Five quantum particles joined as a tree with three leaves: bounds from springs

Five distinguishable particles of mass 1 move in the three-dimensional continuum at zero total momentum. They are bonded along 15, 24, 34, 45, and H = Σpᵢ²/2mᵢ + Σ_bonds v(r), with ħ = 1. Bound the ground-state energy E for v = ln r and v = r.

Bounds are rounded outwards (lower ones down, upper ones up), and the constants in their formulas in the safe direction. Percentages come from the printed numbers.

If the kinetic energy is at least Σap², with each p conjugate to its bond, then E is at least the sum of the lowest levels e(a) of ap² + v. The naive split divides each particle's 1/2m equally among its bonds. Any springs kr²/2 on the bonds give a split that wastes nothing: if their ground state has ⟨r²⟩ = (3/2)D on a bond, then a = kD²/2 and p = Σₗ⟨rₗ·r⟩pₗ/⟨r²⟩ (optimized Hall–Post). In the tables D, a and e are rounded down in turn, and sums count each bond of a row. For k = 1 the normal modes' z = ω² solve (z − 1)(z³ − 7z² + 13z − 5) = 0, and are 0.519, 1, 2.31, 4.17, so Σω = ΣD ≈ 5.28.
bonds | naive a | D | a
15 | 1/2 + 1/4 = 3/4 | 1.356921 | 0.920617
24, 34 | 1/2 + 1/6 = 2/3 | 1.329731 | 0.884092
45 | 1/6 + 1/4 = 5/12 | 1.266208 | 0.801641

For v = ln r, scaling gives e(a) ≥ 1.04433 + (ln a)/2. The best springs obey k ∝ 1/D, solved by iteration (0.04 s) and rounded.
bond | naive e | e at k = 1 | tuned k | D | a | e
15 | 0.9004 | 1.002974 | 0.89 | 1.43442 | 0.91561 | 1.000247
24 (×2) | 0.8415 | 0.982732 | 0.92 | 1.38453 | 0.88178 | 0.981423
45 | 0.6065 | 0.933782 | 1 | 1.27319 | 0.81050 | 0.939278
Summing over bonds gives E ≥ 3.1899 (naive), 3.902220 (k = 1) and 3.902371 (tuned k). Parabolas α + 0.274 kr²/2 that touch v lie above it, so envelope theory gives Σα + (3/2)Σω ≤ 0.7310 + 7.6461 × √0.274, and E ≤ 4.7334. A Gaussian with variances sD has ⟨H⟩ ≤ 1.9116/s + 2 ln s + 2.0858, so E ≤ 3.9954 at s = 0.956. Write it as exp(−ρ²/4s). Any function of this hyperradius ρ sees at most −0.63720∇² + 4 ln ρ − 2.7127 in 12 dimensions, the operator that reproduces those terms, so E ≤ 3.9683. On a tree, a product of two-body ground states has no cross terms, so E ≤ 4 e(1) ≤ 4.1774, as e(1) ≤ 1.04434. A sum of 50 Gaussians reaches 3.9138 (7.2 s).
Thus 3.902371 ≤ E ≤ 3.9138. Relative to ⟨T⟩ = 2, the three splits fall short by 36%, 0.58% and 0.57%, and the envelope misses by 41%. Tuning the springs closes 1% of the gap left at k = 1.

For v = r, scaling gives e(a) ≥ 2.3381 a^(1/3). The best springs obey k ∝ 1/√D, solved by iteration (0.04 s) and rounded.
bond | naive e | e at k = 1 | tuned k | D | a | e
15 | 2.1243 | 2.274518 | 0.96 | 1.383600 | 0.918887 | 2.273092
24 (×2) | 2.0425 | 2.244031 | 0.97 | 1.349497 | 0.883253 | 2.243321
45 | 1.7463 | 2.171982 | 1 | 1.268724 | 0.804830 | 2.174859
Summing over bonds gives E ≥ 7.9556 (naive), 8.934562 (k = 1) and 8.934593 (tuned k). Parabolas α + 0.65 kr²/2 that touch v lie above it, so envelope theory gives Σα + (3/2)Σω ≤ 3.1566 + 7.8226 × √0.65, and E ≤ 9.4634. A Gaussian with variances sD has ⟨H⟩ ≤ 1.9557/s + 7.3821 √s, so E ≤ 8.9603 at s = 0.655. Functions of its hyperradius see at most −0.65190∇² + 2.1759 ρ in 12 dimensions, so E ≤ 8.9523. On a tree, a product of two-body ground states has no cross terms, so E ≤ 4 e(1) ≤ 9.3525, as e(1) ≤ 2.33811. A sum of 50 Gaussians reaches 8.9375 (2.0 s).
Thus 8.934593 ≤ E ≤ 8.9375. Relative to the best upper bound, the three splits fall short by 11%, 0.033% and 0.033%, and the envelope misses by 5.9%. Tuning the springs closes 1% of the gap left at k = 1.